Barta's bound for the XY model on a pentagonal bipyramid

For 7 spins 1/2, H = Σ (−SᵢˣSⱼˣ − SᵢʸSⱼʸ) over 15 bonds: 1–2, 1–5, 1–6, 1–7, 2–3, 2–6, 2–7, 3–4, 3–6, 3–7, 4–5, 4–6, 4–7, 5–6, 5–7. Bound the lowest energy E with total Sᶻ = 1/2, and the step from E to the lowest energy with Sᶻ = 3/2.

Bounds are rounded outwards (lower ones down, upper ones up) unless marked “about”, and the stars' minima are rounded down. Errors and the step's range come from the printed bounds.

Every exchange element is −1/2, though the graph has odd loops, so E ≥ min Hψ/ψ for any ψ > 0 on the 35 configurations with 3 spins down. If a counts antiparallel bonds, ψ = 1 has Hψ/ψ = −0.5a. As a is at most 10 and averages 15×2×3×4/(7×6) = 60/7, −5 ≤ E ≤ −4.285.

Take ψ = tᵃ with t = 1.08. Exchanging an antiparallel bond's spins adds −½t^(the change in a) to the diagonal energy. The worst configuration at each a:
a | configurations | down spins of the worst | Hψ/ψ
10 | 10 | {1,2,4} | −½(2 + 4t⁻¹ + 2t⁻² + 2t⁻³) ≥ −4.504
9 | 10 | {1,3,6} | −½(4t + 2 + t⁻¹ + 2t⁻²) ≥ −4.481
8 | 5 | {1,2,3} | −½(2t² + 2t + 4t⁻¹) ≥ −4.099
7 | 10 | {1,2,6} | −½(3t³ + 2t² + 2t) ≥ −4.136
So E ≥ −4.504.

For comparison, a star of d bonds with Sᶻ = m has its lowest level at −Δ/4 − ½√((d+1)²/4 + (Δ² − 1)m²) if |m| ≤ (d − 1)/2, where Δ = 0 is the zz coupling. Its polarized states, at Δd/4, lie higher. H is half the sum of the stars of 4 and 5 bonds around every site, with the minima −½√(2.5² − 1×0.5²) and −6/4, so E ≥ ½(−5×1.225 − 2×1.5) = −4.5625.

The eigenvector certifies −4.35872 ≤ E ≤ −4.35871. Barta's and Rayleigh's bounds, each optimized, with parameters counted after symmetry and errors relative to that upper end:
  tᵃ (1 parameter): −4.481 (2.8%) and −4.3563 (0.055%)
  a factor per bond and site (3 parameters): −4.371 (0.28%) and −4.35863 (0.0018%)
  + pairs at distance 2 (3 parameters): −4.371 (0.28%) and −4.35863 (0.0018%)
Rayleigh's best t is about 1.109, and at its unrounded value Barta's bound is about −4.482.

With 2 spins down, such functions give [−3.62606, −3.62605]. So by them alone the step lies between −3.62606 + 4.35863 = 0.73257 and −3.62605 + 4.371 = 0.74495. That sector's eigenvector certifies [−3.62606, −3.62605], and the two eigenvectors narrow the difference to [0.73265, 0.73267].